Making a bootstrap see the offset charge of a Cooper-pair box with Josephson energy −3 cos φ − cos 3φ − 0.25 cos 4φ

An island has H = 4(n − g)² + V in units of e²/2C, with V = −3 cos φ − cos 3φ − 0.25 cos 4φ and offset charge g = 0.4. The phase has period 2π, and n = −i d/dφ counts Cooper pairs, with no cut-off. Bound the ground energy E₀.

Bounds, including those on the charging energy, ε and the shift, are rounded outwards (lower ones down, upper ones up). Gaps and percentages come from the printed numbers.

The charging energy is 4n² − 3.2n + 0.64. With u = exp(iφ), n − g has the same commutators as n, so squares alone can't prove more than the ground energy at g = 0. But charges are integers, which makes P = n(n − 1) nonnegative.

Subtracting
  0.9n(n − 1)
leaves the charging energy 3.1n² − 2.3n + 0.64, which is at least 0.2133 for all real n. Its offset can only raise the energy, so E₀ ≥ 0.2133 + min ε, where ε is the local energy of any exp F under 3.1n² + V. Take
  F = 0.69 cos φ + 0.03 cos 3φ
  ∂F = −0.69 sin φ − 0.09 sin 3φ
  ε = −0.75051 − 0.861 cos φ + 0.545445 cos 2φ − 0.163 cos 3φ − 0.05749 cos 4φ + 0.012555 cos 6φ
A sum of squares proves ε ≥ −1.39, so E₀ ≥ −1.1767. With more harmonics,
  F = 0.83 cos φ − 0.05 cos 2φ + 0.04 cos 3φ
  ε = −1.105615 − 0.1325 cos φ + 0.139035 cos 2φ − 0.1413 cos 3φ + 0.07426 cos 4φ − 0.0372 cos 5φ + 0.02232 cos 6φ
Now ε ≥ −1.25, so E₀ ≥ −1.0367. On the charge states −1, 0, 1, 2,
  H = [7.84, −1.5, 0, −0.5; −1.5, 0.64, −1.5, 0; 0, −1.5, 1.44, −1.5; −0.5, 0, −1.5, 10.24],
and the vector (0.18, 1, 0.76, 0.11) gives E₀ ≤ −0.765.

Level L imposes ⟨O†O⟩ ≥ 0 on products of up to L of V's exponentials, or up to L − 1 and one charge, and ⟨O†PO⟩ ≥ 0 on products of up to L − 1. The duals are checked exactly. The gap is the distance to the best upper bound, relative to the shift E₀(g) − E₀(0) ≈ 0.176.

L | free moments | lower bound without P | with P | gap | seconds
1 | 13 | −1.21 | −1.171 | 2.1 | 0.02
2 | 38 | −0.9727 | −0.8012 | 0.026 | 0.09
3 | 62 | −0.97264050 | −0.79668687 | 5.7×10⁻⁸ | 0.4

A trial state with |n| ≤ 30 gives E₀ ≤ −0.79668686. At g = 0, the last bound without P and a similar trial state put E₀(0) in [−0.97264050, −0.97264049], so the shift lies in [0.17595362, 0.17595364]. At level 2 the heaviest term with P is about 2.1 O†PO, with O ≈ 1 − 0.1u − 0.2u⁻¹, rounded to tenths and without any smaller terms.

kept at level 2 (selected cases) | lower bound | part of the full gain
no P | −0.9727 | 0%
only ⟨P⟩ ≥ 0 | −0.9512 | 12.5%
everything | −0.8012 | 100%

The last optimum without P has ⟨n⟩ = g and ⟨n(n − 1)⟩ = −0.057, which no integer charge allows.

As the offset varies:

g | E₀, from level 2 and a trial state
0.1 | [−0.9618, −0.9560]
0.2 | [−0.9187, −0.9106]
0.3 | [−0.8573, −0.8500]
0.5 | [−0.7769, −0.7750]